Is there a gap in a qubit chain with the moves 001 ↔ 010 and 011 ↔ 110?

Each site of an infinite chain has the states |0⟩, |1⟩, and H = Σhᵢ, where hᵢ acts on 3 consecutive sites as P₁ + P₂ + (1/2)P₃, with orthogonal projectors on
P₁: 2|001⟩ − 3|010⟩
P₂: |011⟩ − |110⟩
P₃: |101⟩
Bound Δ, the infimum of the positive spectrum over all finite defects and domain walls between zero-energy states.

All bounds are rounded outwards (lower ones down, upper ones up). The percentage width comes from the printed bounds, as does the percentage after “at least”, which is rounded down.

The moves conserve the count N(1). Up to period 3, the repeating patterns on which no term acts are 0 and 1.

Upper bounds. H maps a finite defect in such patterns only to other shapes and positions of it, and any positive level among these is at least Δ (z is the Bloch phase per step, tried at ±1). A search of hundreds of defects for low levels gave these examples:
- …111 0 111… only hops, in steps of 2. On it 2H = 3 − z − z⁻¹. At z = 1 this is 1/2.
- …000 1 000… only hops, in steps of 1. On it 13H = 13 − 6z − 6z⁻¹. At z = 1 this is 1/13.

On 4 sites, h₁+h₂ splits the strings on which it acts into connected classes:
0001 0010 0100: [[4,−6,0], [−6,13,−6], [0,−6,9]]/13, eigenvalues 0, 7/13, 19/13
0011 0101 0110 1100: [[21,−12,−13,0], [−12,31,0,0], [−13,0,26,−13], [0,0,−13,13]]/26, characteristic polynomial (2x − 1)(52x³ − 156x² + 117x − 4), eigenvalues 0.0359, 1/2, 1.25, 1.71
0111 1101 (and 1 more with this spectrum): [[1,−1], [−1,2]]/2, characteristic polynomial 4x² − 6x + 1, eigenvalues (3 − √5)/4, (3 + √5)/4
1001 1010: [[8,−12], [−12,31]]/26, characteristic polynomial 26x² − 39x + 4, eigenvalues (39 − √1105)/52, (39 + √1105)/52

On 5 sites, h₁+h₂+h₃ has these lowest classes:
00011 00101 00110 01001 01010 01100 11000: [[21,−12,−13,0,0,0,0], [−12,39,0,−12,0,0,0], [−13,0,34,0,−12,−13,0], [0,−12,0,26,−12,0,0], [0,0,−12,−12,49,0,0], [0,0,−13,0,0,26,−13], [0,0,0,0,0,−13,13]]/26, eigenvalues 0.0522, 0.301, 0.740, 1, …
00111 01011 01101 01110 11001 11010: [[21,−12,−13,0,0,0], [−12,44,0,−13,0,0], [−13,0,39,0,−13,0], [0,−13,0,26,0,−13], [0,0,−13,0,21,−12], [0,0,0,−13,−12,44]]/26, characteristic polynomial (26x² − 65x + 30)(104x⁴ − 520x³ + 822x² − 430x + 55), eigenvalues 0.187, (65 − √1105)/52, 0.665, 1.83, …
01111 11011 11110: [[1,−1,0], [−1,3,−1], [0,−1,1]]/2, characteristic polynomial (2x − 1)(4x² − 8x + 1), eigenvalues (2 − √3)/2, 1/2, (2 + √3)/2
10001 10010 10100: [[8,−12,0], [−12,26,−12], [0,−12,31]]/26, characteristic polynomial 338x³ − 845x² + 487x − 16, eigenvalues 0.0349, 0.827, 1.64
10011 10101 10110 11100: [[21,−12,−13,0], [−12,44,0,0], [−13,0,39,−13], [0,0,−13,13]]/26, characteristic polynomial 104x⁴ − 468x³ + 666x² − 313x + 38, eigenvalues 0.185, 0.566, 1.70, 2.05

Lower bounds. Let εₘ be the least nonzero level of m consecutive terms with open ends. Terms more than 2 apart commute, so their products are ≥ 0, and ‖h‖ ≤ 1. Squaring the block and adding its translates, as Knabe did, then gives Δ ≥ (mεₘ − 2²)/(m − 2), which no length below makes positive. More flexibly, a semidefinite program makes Σᵢⱼhᵢhⱼ/(m − |i − j|) − γΣhᵢ/m + Y⊗1 − 1⊗Y ≥ 0 on the block, where Y acts on the excited states of m − 1 terms, within each class of strings that they connect. Over all translates Y cancels and only distant products are missing, so H² ≥ γH and Δ ≥ γ.
m | largest matrix | εₘ ≥ | in the class of | unknowns in Y | γ | seconds
3 | 7 | 0.0349 | 10001 | 22 | fails (≈ −0.052) | 0.04
4 | 13 | 0.0129 | 100001 | 80 | 0.0769230 | 0.08
5 | 24 | 0.00525 | 1000001 | – | not run | 0.01
6 | 46 | 0.00221 | 10000001 | – | not run | 0.02
7 | 86 | 0.000958 | 100000001 | – | not run | 0.04
8 | 166 | 0.000419 | 1000000001 | – | not run | 0.1
9 | 314 | 0.000185 | 10000000001 | – | not run | 0.3

What mattered at m = 4. Each version of that inequality is limited by a worst block state (uncertified), whose products at distance 0, 1, … add up to about the best γ, in units of its energy. With Y = 0 it has 20, 33, 25, 22% of its energy on successive terms, whereas Y forces equal shares.
version | % of its energy in the leading parts of h | products by distance | γ
Y = 0 | P₃: 49, P₁: 42, P₂: 9 | 0.755, −0.587, −0.483, 0.0004 | none
no products beyond distance 2 | P₃: 68, P₁: 17, P₂: 15 | 0.662, −0.445, −0.232 | none
full | P₁: 100 | 1.0000, −0.9231, ≈0, ≈0 | 0.0769230

So 0.0769230 ≤ Δ ≤ 1/13, a width of under 0.001% of the upper bound. The level ε₉ ≤ 0.000186, with 44, 32, 14, 6, 3, 1, <1, <1, ≈0% of its energy on successive terms, lies at least 99% below Δ: the ends put it inside the bulk gap.